Ground-state bootstrap of a loop of three Josephson junctions

Superconducting islands 1 and 2 and the ground, 0, are joined by the junctions 1–0 (area 0.5), 1–2 (area 2, flux phase π) and 2–0 (area 0.5). A junction of the default area, 1, has capacitance C and Josephson energy 2, in units of e²/2C. A further capacitance 0.5C joins each of 1–0 and 2–0. H = 4nᵀc⁻¹n + V, where c is the capacitance matrix in units of C, nⱼ = −i ∂/∂φⱼ counts Cooper pairs, with no cut-off, and
  V = −cos φ₁ − cos φ₂ + 4 cos(φ₁ − φ₂).
Bound the ground energy E₀ on both sides.

Bounds, including derived ones, are rounded outwards (lower ones down, upper ones up). Gaps and growth factors come from the printed numbers.

Here c = [3, −2; −2, 3], so the charging energy is 2.4n₁² + 3.2n₁n₂ + 2.4n₂². The ground state is invariant under (φ₁, φ₂) → (−φ₁, −φ₂) and (φ₁, φ₂) → (φ₂, φ₁). For an angle θ, write i[H, θ] = 2κm with [θ, m] = i, and V′ = i[m, V]. The stationarity of m sin tθ is the recursion 2κt⟨m cos tθ m⟩ = ⟨V′ sin tθ⟩ − ½κt³⟨cos tθ⟩. For instance, at t = 1:
  θ = φ₁: κ = 2.4, m = (3n₁ + 2n₂)/3, V′ = (3 sin φ₁ + 2 sin φ₂ − 4 sin(φ₁ − φ₂))/3
    ⟨m cos θ m⟩ = (15 − 36⟨cos φ₁⟩ − 20⟨cos φ₂⟩ − 15⟨cos 2φ₁⟩ − 10⟨cos(φ₁ + φ₂)⟩ + 10⟨cos(φ₁ − φ₂)⟩ + 20⟨cos(2φ₁ − φ₂)⟩)/144
  θ = φ₁ − φ₂: κ = 1.6, m = 0.5n₁ − 0.5n₂, V′ = 0.5 sin φ₁ − 0.5 sin φ₂ − 4 sin(φ₁ − φ₂)
    ⟨m cos θ m⟩ = (−40 + 5⟨cos φ₁⟩ + 5⟨cos φ₂⟩ − 16⟨cos(φ₁ − φ₂)⟩ − 5⟨cos(2φ₁ − φ₂)⟩ − 5⟨cos(φ₁ − 2φ₂)⟩ + 40⟨cos(2φ₁ − 2φ₂)⟩)/64

For a real periodic F, H is the local energy ε = (H exp F)/exp F plus a positive form in the operators ∂ⱼ − ∂ⱼF. Take
  F = 0.2 cos φ₁ + 0.2 cos φ₂ − cos(φ₁ − φ₂)
  ∂₁F = −0.2 sin φ₁ + sin(φ₁ − φ₂)
  ∂₂F = −0.2 sin φ₂ − sin(φ₁ − φ₂)
  ε = −0.896 − 0.36 cos φ₁ − 0.36 cos φ₂ + 0.048 cos 2φ₁ + 0.064 cos(φ₁ + φ₂) + 2.336 cos(φ₁ − φ₂) + 0.048 cos 2φ₂ − 0.16 cos(2φ₁ − φ₂) − 0.16 cos(φ₁ − 2φ₂) + 0.8 cos(2φ₁ − 2φ₂)
A sum of squares proves ε ≥ −2.59, so E₀ ≥ −2.59. With more harmonics,
  F = 0.21 cos φ₁ + 0.21 cos φ₂ − 1.25 cos(φ₁ − φ₂) + 0.01 cos(2φ₁ − φ₂) + 0.01 cos(φ₁ − 2φ₂) − 0.06 cos(2φ₁ − 2φ₂)
  ε = −1.36792 − 0.25312 cos φ₁ − 0.25312 cos φ₂ + 0.0546 cos 2φ₁ + 0.0704 cos(φ₁ + φ₂) + 1.676 cos(φ₁ − φ₂) + 0.0546 cos 2φ₂ − 0.13384 cos(2φ₁ − φ₂) − 0.13384 cos(φ₁ − 2φ₂) + 0.00672 cos(3φ₁ − φ₂) + 0.86264 cos(2φ₁ − 2φ₂) + 0.00672 cos(φ₁ − 3φ₂) − 0.05016 cos(3φ₁ − 2φ₂) − 0.05016 cos(2φ₁ − 3φ₂) + 0.00028 cos(4φ₁ − 2φ₂) + 0.24016 cos(3φ₁ − 3φ₂) + 0.00028 cos(2φ₁ − 4φ₂) − 0.00288 cos(4φ₁ − 3φ₂) − 0.00288 cos(3φ₁ − 4φ₂) + 0.01152 cos(4φ₁ − 4φ₂)
Now ε ≥ −2.448, so E₀ ≥ −2.448.

At level L, an operator O combines products of up to L of V's exponentials, and of up to L − 1 with one nⱼ. Every state has ⟨O†O⟩ ≥ 0, and the ground state is stationary and has ⟨O†[H, O]⟩ ≥ 0 too. The least and greatest ⟨H⟩ that they allow bound E₀, by exactly checked semidefinite duals. The gap is from the lower bound to the best trial energy, relative to the zero-point energy, E₀ − min V ≈ 1.76.

L | operators | lower, from ⟨O†O⟩ alone | lower | upper | gap | seconds
1 | 9 | −2.59 | −2.52 | none | 0.088 | 0.1
2 | 33 | −2.382 | −2.3683 | −1.43 | 0.0019 | 0.2
3 | 75 | −2.3686 | −2.364996 | −1.80 | 1.1×10⁻⁵ | 1

Trial states give E₀ ≤ −0.50 (a product state) and E₀ ≤ −2.364977 (all |nⱼ| ≤ 15). The bootstrap's upper bound can't pass about −1.87, the ground energy with n shifted by (0, 0.5), whose commutators are the same. With constraints left out at level 2:

restriction | lower | distance from the best trial energy grows by
no exponential multiplies an nⱼ | −2.404 | ×12
only multiples of one term's angle | −2.3690 | ×1.2
⟨O†[H, O]⟩ ≥ 0 only at level 1, stationarity kept | −2.381 | ×4.8
no product of two exponentials | −2.389 | ×7.2
no new operator uses φ₁ or φ₂ | −2.379 | ×4.2

The constraints bound other means too. The last two columns are uncertified.

mean of | certified at level 2, with ⟨H⟩ ≤ the trial energy | an optimum of ⟨O†O⟩ ≥ 0 at level 1 | product state
cos φ₁ | [0.0433, 0.0468] | 0.086 | 0.12
cos(φ₁ − φ₂) | [−0.7689, −0.7608] | −0.76 | −0.35
n₁² | [0.472, 0.491] | 0.38 | 0.24
n₁n₂ | [−0.486, −0.468] | −0.37 | 0 within 10⁻⁴

O = −sin φ₁ + sin φ₂ − 0.6 sin(φ₁ − φ₂) has zero mean, ⟨O[H, O]⟩ ≤ 3.977 and ⟨O²⟩ ≥ 2.034, so E₁ − E₀ ≤ 1.956 (diagonalization gives 1.862). With a flux phase of 0 on junction 1–2 instead, level 2 and a trial state put E₀ in [−3.0079, −3.0036], lower by at least 0.638. With a flux phase of π/2 on junction 1–2 instead, level 2 and a trial state put E₀ in [−2.7303, −2.7266], lower by at least 0.361. The harmonic approximation min V + ½Σω, with min V ≈ −4.125 and ω ≈ 1.00, 3.55, gives −1.85, which is provably too high.